Stretching zero-point energy of thioacetaldehyde

Consider the 6 bonds of thioacetaldehyde (SMILES CC=S), leaving out all other motion: 1 is C–C (1.495 Å, a = 1.84 Å⁻¹); 2 is C–S (1.622 Å, a = 1.76 Å⁻¹); 3 is C–H (1.105 Å, a = 1.98 Å⁻¹); 4 and 5 are C–H (1.106 Å, a = 1.94 Å⁻¹); 6 is C–H (1.099 Å, a = 1.92 Å⁻¹). With Δrᵢ a bond's extension and aᵢ its Morse parameter, let xᵢ = aᵢΔrᵢ ∈ ℝ, pᵢ = −i∂/∂xᵢ and yᵢ = 1 − exp(−xᵢ). Wilson's kinetic matrix and B3LYP/def2-SVP force constants, rounded and without couplings under 0.4%, give symmetric matrices g and f. In cm⁻¹, H = p·gp + y·fy, with

p·gp = 9.51p₁² + 5.98p₂² + 71.1p₃² + 68.2(p₄² + p₅²) + 66.8p₆² − 5.4p₁p₂ − 4.2p₁p₃ − 3.4(p₁p₄ + p₁p₅) − 3.7p₁p₆ − 4.8p₂p₃ − 2.9p₄p₅ − 3.5(p₄p₆ + p₅p₆),
y·fy = 35300y₁² + 54800y₂² + 33100y₃² + 34400(y₄² + y₅²) + 36900y₆² + 6100y₁y₂ + 1200y₁y₃ + 1500(y₁y₄ + y₁y₅) + 780y₁y₆ + 2600y₂y₃ + 450y₄y₅.

Bound its lowest eigenvalue E. All claims are about this model, not about experiment.

Bounds, including any figure marked "at least", are rounded outwards (lower ones down, upper ones up); within lower bounds, ε and d·η/2 are rounded up, and the bonds' energies down. The percentages below come from the printed numbers.

Uncoupled, each bond would be a Morse oscillator with energy √(gᵢᵢfᵢᵢ) − gᵢᵢ/4, in all 577.021 + 570.959 + 1516.308 + 2·1514.642 + 1553.306 = 7246.878. Since |2gᵢⱼpᵢpⱼ| ≤ ε(gᵢᵢpᵢ² + gⱼⱼpⱼ²) for ε = |gᵢⱼ|/√(gᵢᵢgⱼⱼ), and likewise for f, paying for the cross terms leaves the shares (0.352, 0.524, 0.802, 0.885, 0.885, 0.874) of the gᵢᵢ and (0.857, 0.899, 0.951, 0.971, 0.971, 0.989) of the fᵢᵢ. So E ≥ 317.39 + 392.12 + 1325.5 + 2·1404.79 + 1445.07 = 6289.66, and with one quantum in bond 1 the next level is at least 6919.42.

Completing a square with any vector field F(x) gives p·gp ≥ div F − F·g⁻¹F. Take F = N(y − η) for a matrix N with diagonal d, so that div F = Σdᵢ(1 − yᵢ), and put η = f⁻¹d/2. What remains is a quadratic form, and

E ≥ tr N − d·η/2 whenever f − Nᵀg⁻¹N ⪰ 0.

For N = diag(368.5, 404.3, 1429.7, 1462.6, 1462.6, 1483.5) that matrix has the pivots 18300, 20800, 2240, 2470, 2070, 1.87, and E ≥ 6611.2 − 62.22. The choice N = √(gf) makes the matrix vanish. Its trace is half the sum of the harmonic frequencies 933.7, 1291.0, 3012.7, 3067.1, 3085.6, 3165.9, which before their rounding is at least 7277.99. It has d = (559.96, 554.68, 1532.17, 1530.94, 1530.94, 1569.31) and η = (0.00601, 0.00418, 0.0229, 0.0220, 0.0220, 0.0212), whose unrounded values give d·η/2 ≤ 70.65.

From above, take the product of exp(−bᵢ(1 − mᵢ)xᵢ + bᵢyᵢ), with b = (60.93, 95.73, 21.58, 22.46, 22.46, 23.5) and means ⟨y⟩ = m = (0.00628, 0.00433, 0.0229, 0.022, 0.022, 0.0212). Its energy is 3588.83 (kinetic) + 3588.57 (variances) + 70.99 (m·fm). Ritz's method multiplies it by polynomials in y. Each distance below is to the best opposite bound, 7207.34 or 7207.48, relative to the anharmonic correction 70.65.

method | bound | distance | time
N diagonal | ≥ 6548.98 | 932% | 30 ms
N on bonds that meet (24 entries) | ≥ 7205.4 | 2.9% | 30 ms
N full (36 entries) | ≥ 7207.34 | 0.20% | 20 ms
degree 0 (1 function) | ≤ 7248.4 | 58% | 50 ms
degree 2 (28 functions) | ≤ 7209.2 | 2.6% | 50 ms
degree 4 (210 functions) | ≤ 7207.56 | 0.31% | 80 ms
degree 6 (924 functions) | ≤ 7207.49 | 0.21% | 90 ms
degree 8 (3003 functions) | ≤ 7207.48 | 0.20% | 200 ms

Temple's inequality cannot start, since 6919.42 is 288 below the trial energy. So 7207.34 ≤ E ≤ 7207.48 for thioacetaldehyde, and the uncoupled value is too high by at least 39.

Forcing some entries of N to zero, and maximizing its trace again, shows what the 5 kinds of pair with the largest |NᵢⱼNⱼᵢ| are worth; the loss is the fall in the lower bound. Couplings are relative to the geometric mean of the diagonal, and the correlation of the y's is the Ritz state's.

pairs | bonds | in g | in f | correlation | loss
(1,2) | C–C, C–S | −0.358 | 0.069 | −0.222 | 170
(2,3) | C–S, C–H | −0.116 | 0.031 | −0.066 | 74
(1,3) | C–C, C–H | −0.081 | 0.018 | −0.044 | 54
(1,6) | C–C, C–H | −0.073 | 0.011 | −0.038 | 43
(4,6) (5,6) | C–H, C–H | −0.026 | 0 | −0.013 | 57

For other masses, recalculate the full N, and the Ritz value at degree 8 with b and m adapted to the new g. A deuteron on bond 3 makes g₃₃ = 38.34 and 6803.24 ≤ E ≤ 6803.39. A deuteron on bond 4 makes g₄₄ = 36.75 and 6806.57 ≤ E ≤ 6806.72. A deuteron on bond 6 makes g₆₆ = 35.99 and 6796.07 ≤ E ≤ 6796.21. In this model deuterium therefore prefers bond 6 (C–H), by at least 7.0 cm⁻¹.

Gaps and ratios use the printed bounds unless stated. Intermediate decimals and uncertified values are each rounded from full precision. The final lower bound is that of the full N, kept to eight decimals.